Anticommutation bounds for Ising bonds with mixed axes on a sawtooth chain of 7 triangles

With Pauli matrices X, Y, Z on 15 sites, H is the sum of
−2XᵢXⱼ on i–j = 2–3, 3–4, 3–5, 4–5, 5–7, 6–7, 7–9, 9–10, 9–11, 11–12, 11–13, 12–13, 13–14
−3ZᵢZⱼ on i–j = 1–3, 5–6, 7–8, 8–9, 10–11, 13–15
−2YᵢYⱼ on i–j = 1–2, 14–15
Bound its lowest eigenvalue E₀.

Bounds, including those on the stars' eigenvalues, are rounded outwards (lower ones down, upper ones up). Percentages come from the printed bounds.

The 21 terms alone give E₀ ≥ −15×2 − 6×3 = −48. If strings P anticommute in pairs, (Σ cP)² = Σ c². Split H into such groups, and add up their minima:
  −2X₂X₃ − 3Z₁Z₃ − 2Y₁Y₂ ≥ −√17
  −2X₄X₅ − 3Z₅Z₆ ≥ −√13
  −2X₅X₇ − 3Z₇Z₈ ≥ −√13
  −2X₉X₁₁ − 3Z₈Z₉ ≥ −√13
  −2X₁₁X₁₂ − 3Z₁₀Z₁₁ ≥ −√13
  −2X₁₃X₁₄ − 3Z₁₃Z₁₅ − 2Y₁₄Y₁₅ ≥ −√17
  the 7 terms left, one by one, ≥ −14
So E₀ ≥ −2×√17 − 7×2 − 4×√13 ≥ −36.669.

Halving some terms between two groups does better:
  −2X₂X₃ − 1.5Z₁Z₃ − 2Y₁Y₂ ≥ −√10.25
  −2X₃X₄ − 1.5Z₁Z₃ ≥ −2.5
  −2X₃X₅ − 1.5Z₅Z₆ ≥ −2.5
  −2X₄X₅ − 1.5Z₅Z₆ ≥ −2.5
  −2X₅X₇ − 1.5Z₇Z₈ ≥ −2.5
  −2X₆X₇ − 1.5Z₇Z₈ ≥ −2.5
  −2X₇X₉ − 1.5Z₈Z₉ ≥ −2.5
  −2X₉X₁₀ ≥ −2
  −2X₉X₁₁ − 1.5Z₈Z₉ ≥ −2.5
  −2X₁₁X₁₂ − 1.5Z₁₀Z₁₁ ≥ −2.5
  −2X₁₁X₁₃ − 1.5Z₁₀Z₁₁ ≥ −2.5
  −2X₁₂X₁₃ − 1.5Z₁₃Z₁₅ ≥ −2.5
  −2X₁₃X₁₄ − 1.5Z₁₃Z₁₅ − 2Y₁₄Y₁₅ ≥ −√10.25
So E₀ ≥ −2×√10.25 − 10×2.5 − 2 ≥ −33.404.

Or split H into stars, each with half of each of one site's bonds. Their lowest eigenvalues are at least −1.803 for {1,6,10,15}, −1.415 for {2,14}, −3.355 for {3,5,7,9,11,13}, −2 for {4,12} and −3 for {8}, so E₀ ≥ −37.172.

From above, take a stabilizer state with X₃X₄ = X₃X₅ = X₅X₇ = X₆X₇ = X₇X₉ = X₉X₁₀ = X₉X₁₁ = X₁₁X₁₂ = X₁₁X₁₃ = X₁₃X₁₄ = Y₁Y₂ = +1. Then X₄X₅ = X₃X₄·X₃X₅ = +1 and X₁₂X₁₃ = X₁₁X₁₂·X₁₁X₁₃ = +1. The other 8 terms average 0, as each anticommutes with one of these (X₂X₃ with Y₁Y₂, Z₁Z₃ with X₃X₄, Z₅Z₆ with X₃X₅, Z₇Z₈ with X₅X₇, Z₈Z₉ with X₇X₉, Z₁₀Z₁₁ with X₉X₁₀, Z₁₃Z₁₅ with X₁₁X₁₃, Y₁₄Y₁₅ with X₁₃X₁₄). So E₀ ≤ −13×2 = −26.

A Lanczos vector on 32,768 states certifies E₀ ≤ −31.64018. Relative to that upper bound, the groups are 5.6% off, the stars 17% and the stabilizer state 18%. A moment bound minimizes ⟨H⟩ requiring only ⟨O†O⟩ ≥ 0, for O in the span of 1 and:
  the 45 single Paulis (43 moments after symmetry): no gain over −48
  the 21 terms, knowing only which anticommute (Lovász): E₀ ≥ −33.003, 4.3% off
  the terms, with their true products (106 moments): E₀ ≥ −32.722, 3.4% off
  + all strings on a site or bond (231 moments): E₀ ≥ −31.898, 0.81% off
  + products of touching terms (457 moments, 0.2 s): E₀ ≥ −31.6426, 0.0076% off
  + products of any two terms (2108 moments, 7 s): E₀ ≥ −31.6402, <0.001% off

Uncertified means of each type of term:
term | Lovász | last relaxation | a ground state
XX | 0.799 | 0.810 | 0.810
ZZ | 0.546 | 0.445 | 0.445
YY | 0.601 | 0.643 | 0.643